Ground-state bootstrap of a Fermi–Pasta–Ulam–Tsingou chain with fixed ends

On the whole of ℝ², with ħ = 1, H = ½(p_x² + p_y²) + V and
  V = 0.25[x³ + (y − x)³ − y³] + 0.25[x⁴ + (y − x)⁴ + y⁴] + 0.5x².
Bound the ground energy E₀ on both sides.

Bounds, including derived ones, are rounded outwards (lower ones down, upper ones up). Widths, growth factors and percentages come from the printed numbers, and keep two significant digits.

Expanded, V = 0.5x⁴ − x³y + 1.5x²y² − xy³ + 0.5y⁴ + 0.75x²y − 0.75xy² + 0.5x². The partial derivatives of V are
  V_x = 2x³ − 3x²y + 3xy² − y³ + 1.5xy − 0.75y² + x
  V_y = −x³ + 3x²y − 3xy² + 2y³ + 0.75x² − 1.5xy
Stationarity, ⟨[H, O]⟩ = 0, gives
  O = xp_x: ⟨p_x²⟩ = 2⟨x⁴⟩ − 3⟨x³y⟩ + 3⟨x²y²⟩ − ⟨xy³⟩ + 1.5⟨x²y⟩ − 0.75⟨xy²⟩ + ⟨x²⟩
  O = yp_y: ⟨p_y²⟩ = −⟨x³y⟩ + 3⟨x²y²⟩ − 3⟨xy³⟩ + 2⟨y⁴⟩ + 0.75⟨x²y⟩ − 1.5⟨xy²⟩
  O = p_x: 2⟨x³⟩ − 3⟨x²y⟩ + 3⟨xy²⟩ − ⟨y³⟩ + 1.5⟨xy⟩ − 0.75⟨y²⟩ + ⟨x⟩ = 0
  O = p_y: −⟨x³⟩ + 3⟨x²y⟩ − 3⟨xy²⟩ + 2⟨y³⟩ + 0.75⟨x²⟩ − 1.5⟨xy⟩ = 0
So E₀ = ⟨ε⟩, with ε = 1.5x⁴ − 3x³y + 4.5x²y² − 3xy³ + 1.5y⁴ + 1.875x²y − 1.875xy² + x².

Every state has ⟨O†O⟩ ≥ 0, and the ground state also has ⟨O†[H, O]⟩ ≥ 0, as O cannot lower its energy. For O = ∂_x + W, with a polynomial W, these are ⟨P⟩ ≥ 0 and ⟨N⟩ ≥ 0, where
  P = xV_x + W² − W_x, N = ½V_xx − 2WV_x + 0.5|∇W|², and likewise in the other variables.

From below:
  O = ∂_x − 0.06 + 1.5x − 0.26y + 0.1x² + 0.24xy − 0.16y²: P₁ = 2.01x⁴ − 2.952x³y + 3.0256x²y² − 1.0768xy³ + 0.0256y⁴ + 0.3x³ + 2.168x²y − 1.3548xy² + 0.0832y³ + 3.238x² − 0.8088xy + 0.0868y² − 0.38x − 0.2088y − 1.4964
  O = ∂_y + 0.05 − 0.26x + 1.1y + 0.13x² − 0.24xy − 0.11y²: P₂ = 0.0169x⁴ − 1.0624x³y + 3.029x²y² − 2.9472xy³ + 2.0121y⁴ − 0.0676x³ + 1.1608x²y − 1.9708xy² − 0.242y³ + 0.0806x² − 0.596xy + 1.199y² + 0.214x + 0.33y − 1.0975
  ε − 0.5P₁ − 0.5P₂ = 0.48655x⁴ − 0.9928x³y + 1.4727x²y² − 0.988xy³ + 0.48115y⁴ − 0.1162x³ + 0.2106x²y − 0.2122xy² + 0.0794y³ − 0.6593x² + 0.7024xy − 0.6429y² + 0.083x − 0.0606y + 1.29695
This equals 1.056 + vᵀGv, where the positive pivots of G's Gaussian elimination show that it is a sum of squares:
  v = (y², xy, x², y, x, 1), G = [0.48115, −0.494, 0.46, 0.0397, −0.0597, −0.328; −0.494, 0.5527, −0.4964, −0.0464, 0.0616, 0.353; 0.46, −0.4964, 0.48655, 0.0437, −0.0581, −0.335; 0.0397, −0.0464, 0.0437, 0.0131, −0.0018, −0.0303; −0.0597, 0.0616, −0.0581, −0.0018, 0.0107, 0.0415; −0.328, 0.353, −0.335, −0.0303, 0.0415, 0.24095], pivots ≈ 0.48, 0.046, 0.034, 0.0089, 0.0021, 0.0066
Hence E₀ ≥ 1.056.

Give weight 1 to x and y and weight 2 to each momentum. Both conditions, for all O up to a total weight, and stationarity, for products of two such O, form a semidefinite program in the moments. Its least and greatest ⟨H⟩ bound E₀, and its duals are checked exactly. The width between the bounds is relative to the zero-point energy, E₀ − min V ≈ 1.29.

constraints | free moments | lower | upper | width | seconds
⟨V⟩ with position moments only | 14 | −0.0001 | none | — | 0.02
weight 2, without ⟨O†[H, O]⟩ ≥ 0 | 11 | 1.07 | none | — | 0.02
weight 2 (8 operators) | 15 | 1.07 | 1.70 | 0.49 | 0.03
weight 3 (16 operators) | 33 | 1.2867 | 1.314 | 0.021 | 0.1
weight 4 (30 operators) | 50 | 1.2889019 | 1.28912 | 1.7×10⁻⁴ | 0.4
weight 5 (50 operators) | 83 | 1.28891031 | 1.28891060 | 2.2×10⁻⁷ | 2

Trial states give E₀ ≤ 1.360 (Hartree product) and E₀ ≤ 1.28891034 (44 oscillator states a variable). The bootstrap's upper bound passes the first at weight 3.

With constraints left out at weight 4, each bound's distance from the opposite end of the best interval, [1.28891031, 1.28891034], grows by the factor in brackets:

restriction | lower | upper
momenta appear in no product | 1.2814 (×890) | 1.65 (×1700)
no product of two momenta | 1.28880 (×13) | 1.28928 (×1.8)
no O above weight 2 mixes variables | 1.2791 (×1200) | 1.316 (×130)
⟨O†O⟩ only without momenta | 1.205 (×9900) | 1.325 (×170)
no O of weight 4 acts on x | 1.28826 (×77) | 1.303 (×67)

The same constraints bound other means. The further columns are uncertified.

mean of | certified at weight 4 | a loose optimum at weight 2, without ⟨O†[H, O]⟩ ≥ 0 | Hartree product state
x | [0.03161, 0.03179] | 0.052 | 0.046
y | [−0.02163, −0.02134] | −0.014 | −0.053
x² | [0.30978, 0.30994] | 0.35 | 0.27
y² | [0.36905, 0.36941] | 0.46 | 0.32
xy | [0.08438, 0.08458] | 0.072 | −0.0024
x⁴ | [0.27366, 0.27387] | 0.24 | 0.21
p_x² | [0.87899, 0.87913] | 0.77 | 0.93

The covariance of x and y is in [0.08505, 0.08527], so they are correlated. The variance of x is at least 0.308, so the dipole sum rule makes its polarizability at least 4 × 0.308² ≥ 0.379. A Gaussian with variances 0.27 and 0.31, centred at (0.04, −0.05), gives E₀ ≤ 1.3704, above the best upper bound by 6.3% of the zero-point energy.